Particular solutions in a convex triangle

The vertices are A(0, 0), B(5, 0) and C(2, 2), anticlockwise. Enclose the lowest eigenvalues of the continuum −∇² with hard walls.

Bounds are rounded outwards (lower ones down, upper ones up), and the relative error ε is rounded up.

In polar coordinates about a corner, with θ = 0 on the next side and continuous across the polygon, write [ν] = J_ν(2.31r) sin νθ. If ν is a multiple of 180°/angle, this vanishes on both adjacent sides. The sum u of the terms below solves −∇²u = 2.31²u exactly, and is fitted to be small on the walls. Every fit starts from an accurate finite-element estimate of the level.

corner | angle | terms | r, θ at (2.2, 0.8) | value there
A | 45° | 0.04[4] + 0.02[8] | 2.341, 20.0° | 0.01592
B | 33.69° | 0.01[5.343] | 2.912, 17.7° | 0.00365
C | 101.31° | 1.98[1.777] − 0.23[3.553] + 0.76[5.330] + 0.26[7.107] | 1.217, 54.5° | 0.98195

side | u at its midpoint, corner by corner | proved bound on its size along the side
AB | 0.016 | 0.022
BC | −0.0027 | 0.0029
CA | −0.00078 | 0.0015

On the disc of radius 0.8 about (2.2, 0.8), the angular mean of u is 1.0015 J₀(2.31r), whose square integrates to 1.0015²π×0.8²(J₀² + J₁²), with J₀ = 0.3121 and J₁ = 0.5819 at the rim. So ‖u‖ ≥ 0.937. Then ε = (wall maximum)√area/‖u‖ ≤ 0.022√5/0.937 ≤ 0.053, and Moler–Payne puts a level between 2.31²/(1 ± ε), in [5.06, 5.64]. It is λ₁, since finite elements prove λ₂ ≥ 9.91. Longer sums, with the wavenumber refitted, give:

terms | relative error ε | lower | upper | time
8 | 0.020 | 5.24 | 5.46 | 70 ms
16 | 6.5×10⁻⁶ | 5.351142 | 5.351212 | 0.1 s
24 | 1.5×10⁻⁷ | 5.3511760 | 5.3511777 | 0.1 s

With one corner left out and all 24 terms placed at the others, ε is 0.0099 without C (ν = 1.777), 2.4×10⁻⁸ without B (ν = 5.343) and 1.4×10⁻⁸ without A (ν = 4).

Higher levels are enclosed in the same way, and numbered by finite-element bounds on their neighbours.

level | the one before ≤ | the next ≥ | ε, 24 terms | enclosure
2 | 5.36 | 13.7 | 1.3×10⁻⁶ | 9.981238 to 9.981265
3 | 9.99 | 16.8 | 3.5×10⁻⁶ | 13.918215 to 13.918313
4 | 14.0 | 19.8 | 1.1×10⁻⁵ | 17.04222 to 17.04261